Temple and Schur bounds for V₅ as a 5-site fragment of the triangular lattice

All 5 sites are V⁴⁺ (s = 1/2). H = Σ J Sᵢ·Sⱼ over 5 bonds (model values, cm⁻¹):
J = 200 on 1–4, 3–4
J = 40 on 1–3
J = 20 on 2–5, 4–5
Bound E(S), the lowest energy of total spin S, and find the ground state's spin.

Bounds are rounded outwards (lower ones down, upper ones up), and the squared elements w and the terms of Schur's sum are rounded up. Errors and differences come from the printed numbers.

With S(…) summing spins, H is H₀ = 40 S₁·S₃ + 200 S(1,3)·S₄ + 20 S₂·S₅ plus V = 20 S₄·S₅. If S(1,3), S(1,3,4) and S(2,5) have spins a, b and c, H₀ has Kambe's levels ε = −80 a(a+1) + 100 b(b+1) + 10 c(c+1) − 120. Also 20 S₄·S₅ ≥ −20×(1/2)×(1/2 + 1) = −15.

By Weyl, a sector's nth level is at least its nth ε − 15; ρ is this bound for n = 2. Its first Kambe state has ⟨H⟩ = η ≥ E, where each bond of V adds J × projection factors × the dot product of the groups it joins. V's squared elements w to other states follow from 6j symbols, and only nonzero ones are listed. Temple gives E ≥ η − Σw/(ρ − η) if η < ρ. The Schur complement gives E ≥ L if L < ρ and Σ w/(ε − 15 − L) ≤ η − L.

S = 1/2, 5 multiplets: (a, b, c) = (1, 1/2, 0) at ε = −205, (1, 1/2, 1) at −185, (0, 1/2, 0) at −45, (0, 1/2, 1) at −25, …
  η = −205 + 0 = −205, and ρ = −200.
  To (1, 1/2, 1) at −185: w = 20²×1/48 < 8.334
  To (1, 3/2, 1) at 115: w = 20²×1/6 < 66.67
  Temple: E ≥ −205 − 75.004/5 ≥ −220.001.
  Schur: L = −206.5 works, as 8.334/6.5 + 66.67/306.5 ≤ 1.2822 + 0.2176 = 1.4998 ≤ 1.5.

S = 3/2, 4 multiplets: (a, b, c) = (1, 1/2, 1) at ε = −185, (0, 1/2, 1) at −25, (1, 3/2, 0) at 95, (1, 3/2, 1) at 115.
  η = −185 + 20×(−1/3)×(1/2)×(1/2) = −560/3, between −186.6667 and −186.6666, and ρ = −40.
  To (1, 3/2, 0) at 95: w = 20²×1/12 < 33.34
  To (1, 3/2, 1) at 115: w = 20²×5/36 < 55.56
  Temple: E ≥ −186.6667 − 88.9/146.6666 ≥ −187.273.
  Schur: L = −186.986 works, as 33.34/266.986 + 55.56/286.986 ≤ 0.1249 + 0.1936 = 0.3185 ≤ 0.3193.

Diagonalization certifies −205.5933 ≤ E(1/2) ≤ −205.5932. Errors from that upper end, relative to η − E ≈ −205 + 205.5932 = 0.5932, with Schur and Ritz keeping the lowest Kambe states exactly:
  Weyl: ≥ −220 (2429%)
  Temple: ≥ −220.001 (2429%)
  1 state: ≥ −206.5 (153%), ≤ −205 (100%)
  2 to 4 states: ≥ −205.5986 (0.91%), ≤ −205.351 (41%)
Second-order perturbation theory, −205 − 8.334/20 − 66.67/320 ≈ −205.625, is too low by 5.4% of η − E.

For other spins Weyl gives E(5/2) ≥ 100 from (1, 3/2, 1). So S = 1/2 is lowest, by between −186.986 + 205.5932 = 18.6072 and −186.6666 + 205.5933 = 18.9267 cm⁻¹.